Temple and Schur bounds for Mn₃Cu₂ as a 5-site fragment of the triangular lattice

Sites 1, 3, 5 are Mn²⁺ (s = 5/2); sites 2, 4 are Cu²⁺ (s = 1/2). H = Σ J Sᵢ·Sⱼ over 5 bonds (model values, cm⁻¹):
J = 30 on 2–5
J = 20 on 4–5
J = 10 on 3–4
J = 9 on 1–4
J = 4 on 1–3
Bound E(S), the lowest energy of total spin S, and find the ground state's spin.

Bounds are rounded outwards (lower ones down, upper ones up), and the squared elements w and the terms of Schur's sum are rounded up. Errors and differences come from the printed numbers.

With S(…) summing spins, H is H₀ = 4 S₁·S₃ + 30 S₂·S₅ + 10 S(1,2,3,5)·S₄ plus V = −S₁·S₄ − 10 S₂·S₄ + 10 S₄·S₅. If S(1,3), S(2,5) and S(1,2,3,5) have spins a, b and c, H₀ has Kambe's levels ε = 2 a(a+1) + 15 b(b+1) − 5 c(c+1) + 5 S(S+1) − 181.25. Piece by piece,
  −S₁·S₄ ≥ −(5/2)×(1/2) = −1.25
  −10 S₂·S₄ ≥ −10×(1/2)×(1/2) = −2.5
  10 S₄·S₅ ≥ −10×(1/2)×(5/2 + 1) = −17.5
So V ≥ −1.25 − 2.5 − 17.5 = −21.25.

By Weyl, a sector's nth level is at least its nth ε − 21.25; ρ is this bound for n = 2. Its first Kambe state has ⟨H⟩ = η ≥ E, where each bond of V adds J × projection factors × the dot product of the groups it joins. V's squared elements w to other states follow from 6j symbols, and only nonzero ones are listed. Temple gives E ≥ η − Σw/(ρ − η) if η < ρ. The Schur complement gives E ≥ L if L < ρ and Σ w/(ε − 21.25 − L) ≤ η − L.

S = 3/2, 16 multiplets: (a, b, c) = (0, 2, 2) at ε = −102.5, (1, 2, 2) at −98.5, (2, 2, 2) at −90.5, (1, 2, 1) at −78.5, …
  η = −102.5 + 0 − 10×(−1/6)×(−3/2) + 10×(7/6)×(−3/2) = −122.5, and ρ = −119.75.
  To (1, 2, 2) at −98.5: w = 35/32 < 1.094
  To (1, 2, 1) at −78.5: w = 35/32 < 1.094
  Temple: E ≥ −122.5 − 2.188/2.75 ≥ −123.296.
  Schur: L = −122.896 works, as 1.094/3.146 + 1.094/23.146 ≤ 0.3478 + 0.0473 = 0.3951 ≤ 0.396.

S = 5/2, 21 multiplets: (a, b, c) = (1, 2, 3) at ε = −103.5, (2, 2, 3) at −95.5, (3, 2, 3) at −83.5, (0, 2, 2) at −77.5, …
  η = −103.5 − 1×(1/6)×(−2) − 10×(−1/9)×(−2) + 10×(7/9)×(−2) = −2177/18, between −120.944445 and −120.944444, and ρ = −116.75.
  To (2, 2, 3) at −95.5: w < 0.355556
  To (0, 2, 2) at −77.5: w < 1.70139
  To (1, 2, 2) at −73.5: w = (−3×1 − 10 − 7×10)²×7/648 < 74.4183
  To (2, 2, 2) at −65.5: w < 0.0888889
  To (1, 3, 3) at −13.5: w = (−10 − 10)²×5/324 < 6.17284
  To (1, 3, 2) at 16.5: w = (−10 − 10)²×1/1296 < 0.308642
  Temple: E ≥ −120.944445 − 83.0456169/4.194444 ≥ −140.744, worse than Weyl's −124.75.
  Schur: L = −123.708 works, as 0.355556/6.958 + 1.70139/24.958 + 74.4183/28.958 + 0.0888889/36.958 + 6.17284/88.958 + 0.308642/118.958 ≤ 0.051101 + 0.068171 + 2.569871 + 0.002406 + 0.069391 + 0.002595 = 2.763535 ≤ 2.763555.

S = 7/2, 20 multiplets: (a, b, c) = (2, 2, 4) at ε = −100.5, (3, 2, 4) at −88.5, (4, 2, 4) at −72.5, (1, 2, 3) at −68.5, …
  η = −100.5 − 1×(1/4)×(−5/2) − 10×(−1/12)×(−5/2) + 10×(7/12)×(−5/2) = −2797/24, between −116.541667 and −116.541666, and ρ = −109.75.
  To (3, 2, 4) at −88.5: w < 0.15067
  To (1, 2, 3) at −68.5: w = 9/5 = 1.8
  To (2, 2, 3) at −60.5: w = (−3×1 − 10 − 7×10)²×1/64 < 107.641
  To (3, 2, 3) at −48.5: w < 0.0180804
  To (2, 3, 4) at −10.5: w = (−10 − 10)²×25/1152 < 8.68056
  To (2, 3, 3) at 29.5: w = (−10 − 10)²×1/384 < 1.04167
  Temple: E ≥ −116.541667 − 119.3319804/6.791666 ≥ −134.113, worse than Weyl's −121.75.
  Schur: L = −119.571 works, as 0.15067/9.821 + 1.8/29.821 + 107.641/37.821 + 0.0180804/49.821 + 8.68056/87.821 + 1.04167/127.821 ≤ 0.015342 + 0.060361 + 2.846065 + 0.000363 + 0.098844 + 0.00815 = 3.029125 ≤ 3.029333.

Diagonalization certifies −122.649653 ≤ E(3/2) ≤ −122.649652. Errors from that upper end, relative to η − E ≈ −122.5 + 122.649652 = 0.149652, with Schur and Ritz keeping the lowest Kambe states exactly:
  Weyl: ≥ −123.75 (735%)
  Temple: ≥ −123.296 (432%)
  1 state: ≥ −122.896 (165%), ≤ −122.5 (100%)
  2 states: ≥ −122.667 (12%), ≤ −122.6438 (3.9%)
  3 states: ≥ −122.666 (11%), ≤ −122.6444 (3.5%)
  5 states: ≥ −122.64978 (0.086%), ≤ −122.6482 (0.97%)
  9 states: ≥ −122.649653 (<0.01%), ≤ −122.649641 (<0.01%)
Second-order perturbation theory, −122.5 − 1.094/4 − 1.094/24 ≈ −122.819, is too low by 113% of η − E.

For other spins Weyl gives E(1/2) ≥ −114.75 from (1, 2, 1), E(9/2) ≥ −114.75 from (3, 2, 5), E(11/2) ≥ −103.75 from (4, 2, 6), and no less for the rest. That leaves S = 3/2 and 5/2 open. With every sector diagonalized, E(3/2) ≤ −122.649652 and any other spin has E ≥ −122.273, so 3/2 is lowest, by at least 0.376652 cm⁻¹.